Densest packings on the NbO net that avoid given separations

The infinite NbO net consists of the integer points (x, y, z) with one or two odd coordinates, with metric R² = x² + y² + z². Each site has an occupation n = 0 or 1. Pairs fall into symmetry classes, and no two particles may form a pair of an excluded class.

class | R² | example | pairs per site
2 | 2 | (1,0,0) to (0,1,0) | 4
3 | 3 | (1,1,0) to (0,0,1) | 4
4 | 4 | (0,1,0) to (2,1,0), a site at its midpoint | 2
6 | 6 | (2,1,0) to (0,0,1) | 8

Bound the greatest density θ of this hard-core gas, over all configurations, when the excluded classes are {2, 4}, {2, 3, 4} or {2, 3, 4, 6}.

An inequality that holds in every state of a small cluster can be averaged over all the cluster's symmetry images. That makes it a linear constraint on θ = ⟨n⟩ in any configuration, periodic or not. Below, a, b, c, … are the values on a cluster's sites, in order, and brackets give the classes of their pairs.

Excluding {2, 4}.
On the pair a (1,0,0), b (0,1,0) [excluded], ⟨(1−a)(1−b)⟩ = 1 − 2θ ≥ 0. Hence θ ≤ 1/2.
On the equilateral triangle a (1,0,0), b (0,1,0), c (0,0,1) [all pairs excluded], only one particle fits, so 1 − 3θ ≥ 0. Hence θ ≤ 1/3.
On the square a (1,0,0), b (0,1,0), c (2,1,0), d (1,2,0) [all pairs excluded], only one particle fits, so 1 − 4θ ≥ 0. Hence θ ≤ 1/4.
With particles only at (2,1,0), (3,1,0), (2,3,0), (0,0,1), (1,0,1), (1,2,1), (3,1,2), (1,2,2), (3,2,2), (0,0,3), (0,3,3), (2,3,3), with periods (4,0,0), (0,4,0), (0,0,4) (48-site cell, space group R-3c), θ = 1/4 is attained.

Excluding {2, 3, 4}.
On a cluster of 22 sites, optimized weights (not listed), checked on all 846 allowed states, give 11 − 58θ ≥ 0. Hence θ ≤ 11/58.
With particles only at (1,2,−2), (1,3,−2), (0,−1,−1), (0,0,−1), (2,1,0), (0,3,0), (3,3,0), (0,5,0), (0,0,1), (0,1,1), (2,1,1), (1,−2,2), (3,3,2), (1,4,2), (2,0,3), (3,0,3), (1,2,3), (1,4,3), (1,2,4), (0,−1,5), with periods (4,0,0), (2,6,0), (2,0,6) (108-site cell, space group Cc), θ = 5/27, which is 7/1566 short.

Excluding {2, 3, 4, 6}.
On a (1,0,0), b (0,1,0), c (2,1,0), d (1,2,0), e (0,0,1), f (2,0,1) [all pairs excluded], only one particle fits, so 1 − 6θ ≥ 0. Hence θ ≤ 1/6.
With particles only at (0,1,0), (0,1,3), with periods (2,2,0), (2,0,2), (0,2,2) (12-site cell, space group I-42m), θ = 1/6 is attained.

excluded classes | sites in the largest cluster that the bound uses | upper bound | packing's density | gap relative to that density
{2, 4} | 4 | 1/4 | 1/4 | 0
{2, 3, 4} | 22 | 11/58 | 5/27 | 2.4%
{2, 3, 4, 6} | 6 | 1/6 | 1/6 | 0